Building a superpotential for a stretched-exponential well, one function at a time

In the continuum in three dimensions, H = −∇² + V(r) (ħ = 1, mass ½), with V(r) = −5e^(−√r). Bound the lowest level E with ℓ = 0 and with ℓ = 1 by factorizing H. Errors are relative to the binding energy.

Bounds are rounded outwards (lower ones down, upper ones up). Errors come from the printed numbers, unless stated otherwise.

For ℓ = 0 and any φ(r), let A = d/dr − 1/r + φ. On reduced radial functions H = A†A + L, where L = V + φ′ + 2φ/r − φ², so E ≥ inf L (Barta), as A†A ≥ 0. If the solution of Au = 0 has a finite norm and energy, it gives the upper bound ⟨L⟩. Maximizing inf L is a convex problem. Of 27 candidate terms, each step adds the one that does best and can be rounded and proved in interval arithmetic, with near ties going to the shorter formula. A few of the others, picked by rank, are compared with it, using unrounded and uncertified optima. The tables give each step's bounds, L at a few radii, and the time to round and prove the lower bound. Errors are measured from the middle of the node count's interval.

1. Alone, r/√(0.25 + r²) leaves an error of 14%. Using a constant instead would make it 1.3 times as large, and using 1/(5 + r) instead would make it 2.2 times as large. With φ = 0.7r/√(0.25 + r²), L = 2.1/√(0.25 + r²) − 5e^(−√r) − 0.49r²/(0.25 + r²) − 0.7r²/(0.25 + r²)^(3/2) ≥ −0.987, tightest at r ≈ 1.7. Here u = r exp(−0.7√(0.25 + r²)).
2. Adding r/(1 + r²) removes 57% of the error. That gain would be 59% as large with r e^(−r), under 1% with 1/√r and under 1% with a constant. With φ = 0.95r/√(0.25 + r²) − 0.54r/(1 + r²), L = 2.85/√(0.25 + r²) − 5e^(−√r) − 0.9025r²/(0.25 + r²) − 1.62/(1 + r²) − 0.95r²/(0.25 + r²)^(3/2) + 1.026r²/((1 + r²)√(0.25 + r²)) + 0.7884r²/(1 + r²)² ≥ −0.92, tightest at r ≈ 2.5. Here u = r (1 + r²)^(0.27) exp(−0.95√(0.25 + r²)).
3. Adding 1/(5 + r) removes 51% of the error. That gain would be 96% as large with e^(−0.2r), 94% with a constant and 67% with r e^(−2r). With φ = 0.945r/√(0.25 + r²) − 0.7r/(1 + r²) + 0.28/(5 + r), φ′ = 1.89/(1 + 4r²)^(3/2) + 0.7(1 + r)(r − 1)/(1 + r²)² − 0.28/(5 + r)² and L ≥ −0.894, tightest at r ≈ 1.2, 2.7 and ∞.
4. Adding r e^(−0.2r) removes 77% of the error. That gain would be 99% as large with r/(0.25 + r²). The term r/√(0.25 + r²) drops out. With φ = 0.22r/(1 + r²) + 0.38/(5 + r) + 0.376r e^(−0.2r), L = 1.128e^(−0.2r) − 0.0752r e^(−0.2r) + 0.76/(r(5 + r)) − 5e^(−√r) − 0.141376r²e^(−0.4r) − 0.28576r e^(−0.2r)/(5 + r) + 0.66/(1 + r²) − 0.5244/(5 + r)² − 0.16544r²e^(−0.2r)/(1 + r²) − 0.1672r/((5 + r)(1 + r²)) − 0.4884r²/(1 + r²)² ≥ −0.8743, tightest at r ≈ 1.2 and 3.2.
5. Adding r e^(−0.04r²) removes 51% of the error. That gain would be 37% as large with r/(25 + r²). With φ = 0.19r/(1 + r²) + 0.384/(5 + r) + 0.492r e^(−0.2r) − 0.0829r e^(−0.04r²), φ′ = −0.19(1 + r)(r − 1)/(1 + r²)² − 0.384/(5 + r)² + 0.0984(5 − r)e^(−0.2r) + 0.003316(2r² − 25)e^(−0.04r²) and L ≥ −0.8714, tightest at r ≈ 0.34, 1.3 and 4.0.

A validated node count gives −0.86858 < E < −0.86857.
step | lower | error | upper | error | L(0.3) | L(1.1) | L(2) | L(3.3) | L(6) | time
1 | −0.987 | 14% | −0.8590 | 1.1% | 0.263 | −0.900 | −0.978 | −0.868 | −0.685 | 30 ms
2 | −0.92 | 5.9% | −0.8635 | 0.58% | 0.045 | −0.865 | −0.916 | −0.913 | −0.869 | 60 ms
3 | −0.894 | 2.9% | −0.8666 | 0.23% | −0.057 | −0.892 | −0.892 | −0.891 | −0.859 | 0.1 s
4 | −0.8743 | 0.66% | u ∉ L² | – | −0.8705 | −0.8740 | −0.8699 | −0.8740 | −0.7753 | 90 ms
5 | −0.8714 | 0.33% | u ∉ L² | – | −0.8699 | −0.8705 | −0.8686 | −0.8703 | −0.8540 | 0.1 s

Refitting without one term multiplies the final unrounded error by 4.6 (r/(1 + r²)), 68 (1/(5 + r)), 6.7 (r e^(−0.2r)) and 2.0 (r e^(−0.04r²)). At step 5 the dual optimum (uncertified), the lowest-energy distribution that these terms can't rule out, puts probabilities 0.025, 0.620 and 0.355 at r ≈ 0.327, 1.34 and 3.95. Its ⟨r⟩ ≈ 2.24 and ⟨V⟩ ≈ −1.29 compare with the true 2.17 and −1.28.

For ℓ = 1, L = V + φ′ + 4φ/r − φ².

1. Alone, a constant leaves an error of 12%. Using 1/(10 + r) instead would make it 2.0 times as large, and using e^(−0.1r) instead would make it 2.3 times as large. With φ = 0.6, L = 2.4/r − 0.36 − 5e^(−√r) ≥ −0.446, tightest at r ≈ 3.2. Here u = r² exp(−0.6r).
2. Adding r e^(−r) removes 81% of the error. That gain would be 98% as large with e^(−0.5r). With φ = 0.63 − 0.51r e^(−r), L = 2.52/r − 0.3969 − 5e^(−√r) − 2.55e^(−r) + 1.1526r e^(−r) − 0.2601r²e^(−2r) ≥ −0.4078, tightest at r ≈ 4.3. Here u = r² exp(−0.63r − 0.51e^(−r) − 0.51r e^(−r)).
3. Adding r e^(−0.1r) removes 50% of the error. That gain would be 87% as large with r/(100 + r²). With φ = 0.47 − 0.23r e^(−r) + 0.0542r e^(−0.1r), L = 1.88/r − 0.2209 + 0.271e^(−0.1r) − 0.056368r e^(−0.1r) − 0.00293764r²e^(−0.2r) − 5e^(−√r) − 1.15e^(−r) + 0.4462r e^(−r) + 0.024932r²e^(−1.1r) − 0.0529r²e^(−2r) ≥ −0.4033, tightest at r ≈ 2.2 and 5.4.

A validated node count gives −0.398788 < E < −0.398787.
step | lower | error | upper | error | L(1) | L(2.5) | L(3.9) | L(5.9) | L(10) | time
1 | −0.446 | 12% | −0.3930 | 1.5% | 0.201 | −0.429 | −0.439 | −0.394 | −0.332 | 8 ms
2 | −0.4078 | 2.3% | −0.39833 | 0.11% | −0.2656 | −0.4013 | −0.4069 | −0.3988 | −0.3561 | 30 ms
3 | −0.4033 | 1.1% | −0.39850 | 0.072% | −0.2463 | −0.4025 | −0.4018 | −0.4031 | −0.3918 | 60 ms

At step 3 the dual optimum (uncertified), the lowest-energy distribution that these terms can't rule out, puts probabilities 0.403 and 0.597 at r ≈ 2.24 and 5.34. Its ⟨r⟩ ≈ 4.09 and ⟨V⟩ ≈ −0.747 compare with the true 4.16 and −0.737.

These factorizations alone put the excitation energy between 0.4633 and 0.4729.